Three lower bounds compared for a quartic single well

A particle on the line has H = −d²/dx² + V with V = 2x⁴ + 2x³ − 2x (ħ²/2m = 1). E₀ is its lowest energy. Bound E₀ by a solvable potential, by a factorization and by Temple's inequality.

Bounds are rounded outwards (lower ones down, upper ones up). Gaps and percentages come from the rounded numbers as printed.

The harmonic potential V₀ = 16x²/9 − 16x/27 has levels eₙ = (4/3)(2n + 1) − 4/81. Since
  V − V₀ + 5/6 = 2x⁴ + 2x³ − 16x²/9 − 38x/27 + 5/6 = 2(x² + x/2 − 3/5)² + (11/90)(x − 28/33)² + 1129/44550 ≥ 0
min–max gives E₀ ≥ 104/81 − 5/6 = 73/162.

For real W(x), integrating ‖ψ′ + Wψ‖² by parts gives H = A†A + U, with A = d/dx + W and U = V + W′ − W². As A†A ≥ 0, E₀ ≥ inf U, and a number lies under U if the difference can be written with no negative term. With W = kx² + bx + a, U = (2 − k²)x⁴ + (2 − 2bk)x³ − (2ak + b²)x² + (−2ab + 2k − 2)x + b − a², and inf U is largest near a = −0.213, b = 1.26 and k = 0.661. For W = x²/2 + 5x/4 − 1/4,
  W′ = x + 5/4 and W² = x⁴/4 + 5x³/4 + 21x²/16 − 5x/8 + 1/16
  U = 7x⁴/4 + 3x³/4 − 21x²/16 − 3x/8 + 19/16
  U − 13/15 = 7x⁴/4 + 3x³/4 − 21x²/16 − 3x/8 + 77/240 = (7/4)(x² + 3x/14 − 5/12)² + (11/168)(x − 21/44)² + 133/63360 ≥ 0
so E₀ ≥ 13/15 > 0.86.

Let E₁ be the next level. The harmonic potential V₀ = 49x²/16 has levels eₙ = (7/4)(2n + 1). Since
  V − V₀ + 9/5 = 2x⁴ + 2x³ − 49x²/16 − 2x + 9/5 = (x − 3/4)²[2(x + 5/4)² + 41/552] + (125/1104)(x − 3/50)² ≥ 0
min–max gives E₁ ≥ 21/4 − 9/5 = 69/20 > 10/3. If E₁ ≥ ρ, then (H − E₀)(H − ρ) ≥ 0, so a state of mean energy η < ρ and variance σ² gives Temple's bounds η − σ²/(ρ − η) ≤ E₀ ≤ η.

For ψ = φ = e^(−x²), (H − 1)ψ = (2x⁴ + 2x³ − 4x² − 2x + 1)φ. Averaging over the normalized φ², x is Gaussian with mean 0 and variance 1/4, so ⟨x⟩ = 0, ⟨x²⟩ = 1/4, ⟨x³⟩ = 0, ⟨x⁴⟩ = 3/16, ⟨x⁵⟩ = 0, ⟨x⁶⟩ = 15/64, ⟨x⁷⟩ = 0 and ⟨x⁸⟩ = 105/256. Then
  (ψ, (H − 1)ψ) = ⟨2x⁴ + 2x³ − 4x² − 2x + 1⟩ = 3/8 − 1 + 1 = 3/8
  ‖(H − 1)ψ‖² = ⟨4x⁸ + 8x⁷ − 12x⁶ − 24x⁵ + 12x⁴ + 20x³ − 4x² − 4x + 1⟩ = 105/64 − 45/16 + 9/4 − 1 + 1 = 69/64
so η = 1 + 3/8 = 11/8 and σ² = 69/64 − (3/8)² = 15/16. Thus E₀ ≥ 11/8 − (15/16)/(10/3 − 11/8) = 337/376 > 0.89.

So 0.89 ≤ E₀ ≤ 1.38, a gap of 26% of the zero-point energy (1.92). Numerically (uncertified) E₀ ≈ 1.288. On the same scale the lower bounds 0.45, 0.86 and 0.89 miss it by 44%, 22% and 21%, and the upper by 4.8%.